A band-filling lower bound for the infinite-U Hubbard model on the triangular lattice at n = 3/4

Spin-½ electrons move on an infinite two-dimensional lattice, and the operators c are projected so that no site is doubly occupied. The bond vectors, in the lattice basis, are (1,0), (0,1), (1,1). Each site has six bonds.

  H = −Σ_bonds t T_ij,

with T_ij = Σ_σ (c†_iσ c_jσ + h.c.) and n_i = n_i↑ + n_i↓. Here t = −1. There are n = 3/4 electrons per site, and e is the ground-state energy per site. How well does Pauli's principle for the projected operators bound e?

Bounds are rounded outwards (lower ones down, upper ones up), and a tiny safety margin can shift even round values. Gaps and percentages come from the printed numbers.

All sites are equivalent, so a ground state averaged over lattice symmetries and spin rotations has ⟨n_iσ⟩ = 3/8. The projected operators obey {c_iσ, c†_jσ} = δ_ij (1 − n_i,−σ), so a level ε of the hopping matrix holds at most 5/8 of an electron of each spin. For any μ,
  e ≥ 0.75μ + 2 avg f(ε), with f = min(0, τ) and τ = (5/8)(ε − μ),
where avg is the mean over the levels.

The band is ε = 2 cos k₁ + 2 cos k₂ + 2 cos(k₁ + k₂). Let w sum the products of t over the walks of j steps from the origin to each site. By j:
    1: −1 on (−1,−1), (−1,0), (0,−1), (0,1), (1,0), (1,1). Σw² = 6.
    2: 6 on (0,0); 2 on (−2,−1), (−1,−2), (−1,−1), (−1,0), (−1,1), (0,−1), (0,1), (1,−1), (1,0), (1,1), (1,2), (2,1); 1 on (−2,−2), (−2,0), (0,−2), (0,2), (2,0), (2,2). Σw² = 90.
    3: −15 on 6 sites; −12 on (0,0); −6 on 12 sites; −3 on 12 sites; −1 on 6 sites. Σw² = 2040.
    4: 90 on (0,0); 60 on 6 sites; 48 on 6 sites; 34 on 6 sites; 16 on 12 sites; 12 on 6 sites; 6 on 6 sites; 4 on 12 sites; 1 on 6 sites. Σw² = 54810.
    5: −360 on (0,0); −340 on 6 sites; −220 on 6 sites; −200 on 6 sites; −120 on 12 sites; −75 on 6 sites; −40 on 6 sites; −35 on 12 sites; −20 on 6 sites; −10 on 12 sites; −5 on 12 sites; −1 on 6 sites. Σw² = 1588356.
    6: 2040 on (0,0); 1680 on 6 sites; 1320 on 6 sites; 1095 on 6 sites; 690 on 12 sites; 530 on 6 sites; 330 on 6 sites; 270 on 12 sites; 156 on 6 sites; 90 on 12 sites; 66 on 12 sites; 30 on 6 sites; 20 on 6 sites; 15 on 12 sites; 6 on 12 sites; 1 on 6 sites. Σw² = 47977776.
The moment M_j = avg ε^j is (−1)^j w at the start, and M_2j = Σw². These and longer walks give M_1 = 0, M_2 = 6, M_3 = 12, M_4 = 90, M_5 = 360, M_6 = 2040, M_7 = 10080 and M_8 = 54810.

A site's |t| add up to 6, so x = ε/6 lies in [−1, 1], and any polynomial p(x) ≤ f there gives a bound. It suffices that p ≤ 0 and p ≤ τ, which exact root isolation confirms. The mean of x^j is M_j/6^j.
  μ = 0.5: τ = 0.625ε − 0.3125, p = −2.249x² + 2.25x − 0.563, and 0.375 + 2(−0.563 − 2.249 × 1/6) gives e ≥ −1.5007.
  μ = 0.2: τ = 0.625ε − 0.125, p = 1.467x⁴ − 0.132x³ − 3.032x² + 2.07x − 0.374, and 0.15 + 2(−0.374 − 3.032 × 1/6 − 0.132 × 1/18 + 1.467 × 5/72) gives e ≥ −1.4196.
  μ = 0.3: τ = 0.625ε − 0.1875, p = −5.571x⁶ + 3.295x⁵ + 6.407x⁴ − 2.237x³ − 4.168x² + 2.363x − 0.33, and 0.225 + 2(−0.33 − 4.168 × 1/6 − 2.237 × 1/18 + 6.407 × 5/72 + 3.295 × 5/108 − 5.571 × 85/1944) gives e ≥ −1.3652.
For the last, with each entry rounded from its exact value:
ε | τ | f | p
−6 | −3.938 | −3.938 | −7.083
−4.5 | −3.000 | −3.000 | −3.249
−3 | −2.063 | −2.063 | −2.063
−1.5 | −1.125 | −1.125 | −1.126
0 | −0.188 | −0.188 | −0.330
1.5 | 0.750 | 0 | −0.008
3 | 1.688 | 0 | −0.054
4.5 | 2.625 | 0 | −0.028
6 | 3.563 | 0 | −0.241

Upper bounds come from trial states. Uncorrelated sites, filled at random, have energy 0. A Fermi sea with one fixed spin direction on each site (a net spin of 0.38 per site) gives e ≤ −0.9151. Separate strips holding 5/6 of the bonds, in matrix-product states of bond dimension 50, give e ≤ −0.8348. A gap is the distance from a lower bound to −0.9151, relative to the energy 0.9151 gained over the uncorrelated sites.

Higher degrees use longer walks:
highest degree allowed | μ | lower bound | gap | seconds
2 | 0.5 | −1.5007 | 64% | 0.1
4 | 0.2 | −1.4196 | 55% | <0.1
6 | 0.3 | −1.3652 | 49% | 0.1
8 | −0.08 | −1.3266 | 45% | 0.1
12 | −0.03 | −1.3139 | 44% | 0.2
16 | −0.02 | −1.3045 | 43% | 0.3
24 | 0.01 | −1.2982 | 42% | 0.6

Without the projection, the degree-24 bound on the free band is −1.6845, a gap of 84%. The table's last row closes 50% of that.

Anderson's bound instead spreads one cell of H − μN over equivalent terms of an operator h on the sites 00 01 10 11 12 21, numbered from 1, and takes its lowest level over all particle numbers. Sites are named by position, so 10 is the site at (1,0). The best weights, at μ = 1.67, round to
  h = 0.39(T_12 + T_13)/2 + 0.38 T_14 + 0.95(T_24 + T_34)/2 + 0.24(T_25 + T_36)/2 + 1.04(T_45 + T_46)/2 − 0.09 n_1 − 0.23(n_2 + n_3)/2 − 1.1 n_4 − 0.25(n_5 + n_6)/2.
With 0, 1, 2, … electrons the lowest levels are about 0.00, −1.72, −2.13, −2.37, −2.421, −2.421, −1.67. The proved minimum gives e ≥ −2.4207 + 1.67 × 0.75 = −1.1682. A separate certificate, not shown, has less rounded coefficients, and its own minimum over all particle numbers gives −1.1681.
Below, n varies, and new upper bounds are from mean-field states.
n | no projection | degree 24 | cluster | upper bound
1/8 | −0.3590 | −0.3579 | −0.3751 | −0.3357
1/4 | −0.6811 | −0.6705 | −0.7501 | −0.6078
1/2 | −1.2328 | −1.1606 | −1.3417 | −0.9882
3/4 | −1.6845 | −1.2982 | −1.1681 | −0.9151
7/8 | −1.8602 | −0.9759 | −0.7501 | −0.5922
The cluster beats the degree-24 bound at n = 3/4 and 7/8.

Result: −1.1681 ≤ e ≤ −0.9151, a gap of 28%. The lower bound comes from the separate certificate for the cluster.